Blume–Emery–Griffiths model on the triangular bilayer, with J₁, J₁′, K₁, h and D

The infinite triangular bilayer consists of the integer points (x, y, z) with z = 0 or 1, with metric R² = x² + xy + y² + z². Each site has a spin S = 0 or ±1, and H = Σ J SᵢSⱼ + Σ K Sᵢ²Sⱼ² + Σ D Sᵢ² − Σ h Sᵢ, counting each pair once, with couplings labelled by symmetry class.

class | R² | example | pairs per site
1 | 1 | (0,0,0) to (1,0,0), Δz = 0 | 3
1′ | 1 | (0,0,0) to (0,0,1), Δz = ±1 | 1/2

Bound the ground-state energy per site, E₀, for (J₁, J₁′, K₁, h, D) = (4, 1, 1, 28, 4), (3, 1, 2, 4, 2), (2, −1, 2, 5, 2) and (3, 3, 1, 20, 6).

With spatial averages M = ⟨S⟩, Q = ⟨S²⟩, C = ⟨SᵢSⱼ⟩ and X = ⟨Sᵢ²Sⱼ²⟩, the energy per site is E = 3J₁C₁ + (1/2)J₁′C₁′ + 3K₁X₁ − hM + DQ. An inequality that holds in every state of a small cluster can be averaged over all the cluster's symmetry images. That makes it a linear constraint on these moments in any configuration, periodic or not. Below, a, b, c, … are the values on a cluster's sites, in order, and brackets give the classes of their pairs. Each step adds a constraint that the last optimum violates, and minimizes E again. The steps were picked from a wider search, with the final certificate known.

For (4, 1, 1, 28, 4), E = −28M + 4Q + 12C₁ + (1/2)C₁′ + 3X₁. Term by term, E ≥ −81/2 at the moments (M, Q, C₁, C₁′, X₁) = (1, 0, −1, −1, 0).
On the site a (0,0,0), the integer N = a has ⟨N⟩ = M and ⟨N²⟩ = Q, so N(N−1) ≥ 0 gives L₁ = −M + Q ≥ 0. It was −1 at the last optimum; now linear programming gives E ≥ −73/2 at (1, 1, −1, −1, 0).
On (0,0,0), (1,0,0) [in class 1], (a+b−1)(a+b−2) ≥ 0 gives L₂ = 1 − 3M + Q + C₁ ≥ 0. It was −2; now E ≥ −107/6 at (1/3, 1, −1, −1, 0).
On the sites of L₂, (a+b)(a+b−1) ≥ 0 gives L₃ = −M + Q + C₁ ≥ 0. It was −1/3; now E ≥ −33/2 at (1/2, 1, −1/2, −1, 0).
On (0,0,0), (0,0,1) [in class 1′], (a+b−1)(a+b−2) ≥ 0 gives L₄ = 1 − 3M + Q + C₁′ ≥ 0. It was −1/2; now E ≥ −65/4 at (1/2, 1, −1/2, −1/2, 0).
On the sites of L₂, −a² − b² + a²b² ≥ −1 in all 3² states, so L₅ = 1 − 2Q + X₁ ≥ 0. It was −1; now E ≥ −53/4 at (1/2, 1, −1/2, −1/2, 1).
On the sites of L₂, −a − b + a² + b² + ab − a²b² ≥ 0 in all 3² states, so L₆ = −2M + 2Q + C₁ − X₁ ≥ 0. It was −1/2; now E ≥ −12 at (1/2, 1/2, 0, 0, 0).
On the equilateral triangle a (0,0,0), b (1,0,0), c (0,1,0) [all pairs in class 1], (a+b+c−1)(a+b+c−2) ≥ 0 gives L₇ = 2 − 9M + 3Q + 6C₁ ≥ 0. It was −1; now E ≥ −65/6 at (2/3, 2/3, 1/3, 1/3, 1/3).
The certificate is E + 65/6 = L₁ + 5L₂ + (1/2)L₄ + 3L₅ + (7/6)L₇, in which no term is negative. From above, a search of periodic cells suggests S = 0 where x − y + z ≡ 0 mod 3; otherwise S = +1 (6-site cell). Per cell SᵢSⱼ sums to 6 over 18 and 1 over 3 pairs, which matches the optimum, so E₀ = −65/6.
Relative to the ordering energy (a uniformly random configuration’s energy minus this one’s), 4 + 65/6 = 89/6, the gap went 200%, 173%, 47%, 38%, 37%, 16%, 7.9%, 0, and dropping one constraint reopens it to 0.75% (L₁), 4.5% (L₄), 19% (L₅) or 7.9% (L₇). Dropping just L₂ costs nothing. For general couplings the multipliers are (18K₁ − h + 3D)/2 on L₁, h − 3J₁ − J₁′ − 6K₁ − D on L₂, J₁′/2 on L₄, 3K₁ on L₅ and (6J₁ + J₁′ + 6K₁ − h + D)/6 on L₇. Varying h alone, the proof holds for 23 ≤ h ≤ 30.

For (3, 1, 2, 4, 2), E = −4M + 2Q + 9C₁ + (1/2)C₁′ + 6X₁. With L₁ to L₇, E ≥ −13/2 at (−1/2, 1/2, −1, −1, 0).
On the sites of L₂, ab + a²b² ≥ 0 in all 3² states, so L₈ = C₁ + X₁ ≥ 0. It was −1; now E ≥ −7/6 at (1/6, 1/2, −1/3, −1, 1/3).
On the sites of L₄, (a+b)(a+b−1) ≥ 0 gives L₉ = −M + Q + C₁′ ≥ 0. It was −2/3, but (−1/6, 5/6, −1, −1, 1) still reaches −7/6.
On the sites of L₇, (a+b+c)(a+b+c−1) ≥ 0 gives L₁₀ = −M + Q + 2C₁ ≥ 0. It was −1; now E ≥ −2/3 at (1/3, 1/3, 0, 0, 0).
The certificate is E + 2/3 = (1/3)L₇ + 6L₈ + (1/2)L₉ + (1/2)L₁₀. Take S = +1 where x − y − z ≡ 0 mod 3; otherwise S = 0 (6-site cell). Per cell SᵢSⱼ sums to 0 over 18 and 0 over 3 pairs, which matches the optimum, so E₀ = −2/3.
Relative to the ordering energy, 4 + 2/3 = 14/3, the gap went 125%, 11%, 11%, 0, and dropping one constraint reopens it to 7.1% (L₇), 34% (L₈), 3.6% (L₉) or 11% (L₁₀). The simpler choice of S = 0 everywhere has moments (0, 0, 0, 0, 0), so the certificate's nonzero term is L₇ = 2, and it lies (1/3)·2 = 2/3 above the lower bound.

For (2, −1, 2, 5, 2), E = −5M + 2Q + 6C₁ − (1/2)C₁′ + 6X₁. With L₁ to L₁₀, E ≥ −3/2 at (1/3, 1/3, 0, 1, 0).
On the sites of L₄, (a−b)(a−b−1) ≥ 0 gives L₁₁ = Q − C₁′ ≥ 0. It was −2/3; now E ≥ −43/36 at (7/18, 1/2, 0, 1/2, 0).
On the sites of L₇, −a² − b² − c² + a²b² + a²c² + b²c² ≥ −1 in all 3³ states, so L₁₂ = 1 − 3Q + 3X₁ ≥ 0. It was −1/2; now E ≥ −7/6 at (1/3, 1/3, 0, 1/3, 0).
The certificate is E + 7/6 = 2L₁ + 3L₁₀ + (1/2)L₁₁ + (7/6)L₁₂ + (5/2)X₁. Take S = +1 where x − y ≡ 0 mod 3; otherwise S = 0 (6-site cell). Per cell SᵢSⱼ sums to 0 over 18 and 1 over 3 pairs, which matches the optimum, so E₀ = −7/6.
Relative to the ordering energy, 4 + 7/6 = 31/6, the gap went 6.5%, 0.54%, 0, and dropping one constraint reopens it to 6.5% (L₁₁) or 0.54% (L₁₂). Dropping just L₁ or L₁₀ costs nothing. For general couplings the multipliers are (2h − 3J₁)/2 on L₁, 3J₁/2 on L₁₀, −J₁′/2 on L₁₁, (2h − J₁′ − 2D)/6 on L₁₂ and (J₁′ + 6K₁ − 2h + 2D)/2 on X₁. Varying h alone, the proof holds for 3 ≤ h ≤ 15/2.

For (3, 3, 1, 20, 6), E = −20M + 6Q + 9C₁ + (3/2)C₁′ + 3X₁. With L₁ to L₁₂, E ≥ −5 at (1/2, 1/2, 1/6, 0, 1/6).
The certificate is E + 5 = 3L₁ + L₄ + (3/2)L₇ + (1/2)L₉ + L₁₂. Take S = +1 where y + z ≡ 0 mod 2; otherwise S = 0 (4-site cell). Per cell SᵢSⱼ sums to 2 over 12 and 0 over 2 pairs, which matches the optimum, so E₀ = −5.
Relative to the ordering energy, 16/3 + 5 = 31/3, dropping one constraint reopens the gap to 3.2% (L₄), 2.4% (L₇), 1.6% (L₉) or 4.8% (L₁₂). Dropping just L₁ costs nothing. As C₁′ = −L₁ + L₉, any configuration within ε of E₀ has −(1/3)ε ≤ C₁′ ≤ 2ε.

The searches whose results were kept took 0.3 s.